Moment bounds for a linear trimer of e_g ions with five electrons

The cluster has six orbitals and five electrons, with model parameters in eV:
- ions A, B and C: orbitals z² and x²−y² at ε = 0, with x²−y² raised by 0.5; U = 5, J = 0.8
Each atom has Σ εᵢnᵢ + U Σ nᵢ↑nᵢ↓, plus Kanamori's (U − 5J/2)nᵢnⱼ − 2J Sᵢ·Sⱼ + J(c†ᵢ↑c†ᵢ↓cⱼ↓cⱼ↑ + h.c.) for each pair of its orbitals. The hopping −t Σσ (c†ᵢσ cⱼσ + h.c.) has t = 0.4 for A(z²)–B(z²) and B(z²)–C(z²); t = 0.1 for A(x²−y²)–B(x²−y²) and B(x²−y²)–C(x²−y²).

E(S) is this finite model's lowest energy with total spin S, measured from 6.2 eV, the rounded minimum without hopping. Do high-degree operators on single atoms or bilinears between atoms give the better lower bound?

Bounds are rounded outwards (lower ones down, upper ones up). Gaps and percentages come from the printed numbers.

Writing n(s) for n electrons with spin s, the interacting atoms have these lowest energies at and near their fillings:
- A, B and C: 0(0) at 0; 1(1/2) at 0; 2(0) at 4.557; 2(1) at 3.1; 3(1/2) at 11.5

Without hopping, a lowest state has 1(1/2) on A, 2(1) on B and 2(1) on C, at 3.1 + 3.1. With it, numerical eigenvectors give E(1/2) ≤ −0.2809, E(3/2) ≤ −0.2866 and E(5/2) ≤ −0.1414. For certified lower bounds we minimize ⟨H⟩ over symmetric moments that make ⟨X†Y⟩ positive semidefinite for X and Y in one list for the whole cluster, in a state annihilated by Σnᵢ − 5, by the total Sᶻ − S and S⁺, and by operators that lead to an impossible sector. The list always has 1, c, c† and the bilinears within each atom.

One route adds the bilinears between atoms, which gives the D, Q and G conditions. The other makes each interacting atom's density matrix positive, and adds the spin-½ parts of its cubic operators c†cc and quintic ones c†c†ccc, with adjoints, in which just one orbital, a hopping one, appears an odd number of times. For example, with A's orbitals numbered in order, the commutator of c₁↑ with that atom's energy is 5n₁↓c₁↑ + 2.6n₂↑c₁↑ + 3.4n₂↓c₁↑ − 0.8S⁻₂c₁↓ + 0.8c†₁↓c₂↓c₂↑. Spin dressing adds Sᶻc↑ + S⁻c↓, with an ion's spin and another atom's hopping electron.

constraints | moments for each S | seconds | E(1/2) ≥ | E(3/2) ≥ | E(5/2) ≥ | gap/|E(3/2)|
atomic density matrices | 114, 114, 114 | 0.3 | −1.415 | −1.273 | −0.1415 | 344%
those + cubic | 266, 266, 266 | 0.5 | −0.507 | −0.455 | −0.1415 | 59%
those + cubic + quintic | 610, 610, 610 | 2.2 | −0.473 | −0.412 | −0.1415 | 44%
DQG | 274, 274, 274 | 0.5 | −0.949 | −0.832 | −0.1415 | 190%
DQG + atomic density matrices | 284, 284, 284 | 0.6 | −0.480 | −0.3591 | −0.1415 | 25%
both routes | 732, 732, 732 | 2.7 | −0.416 | −0.3073 | −0.1415 | 7.2%
both + spin dressing | 930, 930, 930 | 4.8 | −0.3723 | −0.3016 | −0.1415 | 5.2%

For the quartet, which hopping takes down to −0.287 eV, DQG leaves 4.3 times the gap that the atomic route does. The trial states put the doublet 5.7 meV above the quartet, but the best bracket on E(1/2) is 91.4 meV wide, so the table doesn't prove that order. These are some uncertified optimal moments for S = 3/2, each rounded on its own, where a hop is Σσ (c†c + h.c.).

mean of | first row | with cubic | DQG | last row | trial state, symmetrized
electrons in A(z²) | 1.000 | 0.968 | 0.876 | 0.978 | 0.983
electrons in A(x²−y²) | 0.750 | 0.776 | 0.795 | 0.811 | 0.843
electrons in B(z²) | 1.000 | 0.907 | 0.864 | 1.008 | 1.028
electrons in B(x²−y²) | 0.500 | 0.605 | 0.794 | 0.413 | 0.318
spin squared on A | 1.688 | 1.638 | 1.533 | 1.708 | 1.760
spin squared on B | 1.375 | 1.314 | 1.509 | 1.170 | 1.073
hop A(z²)–B(z²) | 1.414 | 0.684 | 0.363 | 0.514 | 0.490
hop A(x²−y²)–B(x²−y²) | 0.707 | 0.738 | 0.199 | 0.502 | 0.478
spin product of A and B | −0.375 | −0.294 | −0.268 | −0.517 | −0.601

Scaling every hopping changes the comparison as follows, leaving out S = 5/2 (within 1 meV throughout).

S | factor | E(S) ≤ | with cubic | gap | DQG | gap
1/2 | 0.25 | −0.0363 | −0.0670 | 85% | −0.685 | 1787%
1/2 | 0.5 | −0.0938 | −0.1793 | 91% | −0.747 | 696%
1/2 | 2 | −0.9066 | −1.399 | 54% | −1.585 | 75%
1/2 | 4 | −2.7816 | −3.556 | 28% | −3.371 | 21%
3/2 | 0.25 | −0.0359 | −0.0606 | 69% | −0.672 | 1772%
3/2 | 0.5 | −0.0922 | −0.1601 | 74% | −0.706 | 666%
3/2 | 2 | −0.9350 | −1.253 | 34% | −1.314 | 41%
3/2 | 4 | −2.8117 | −3.148 | 12% | −2.940 | 4.6%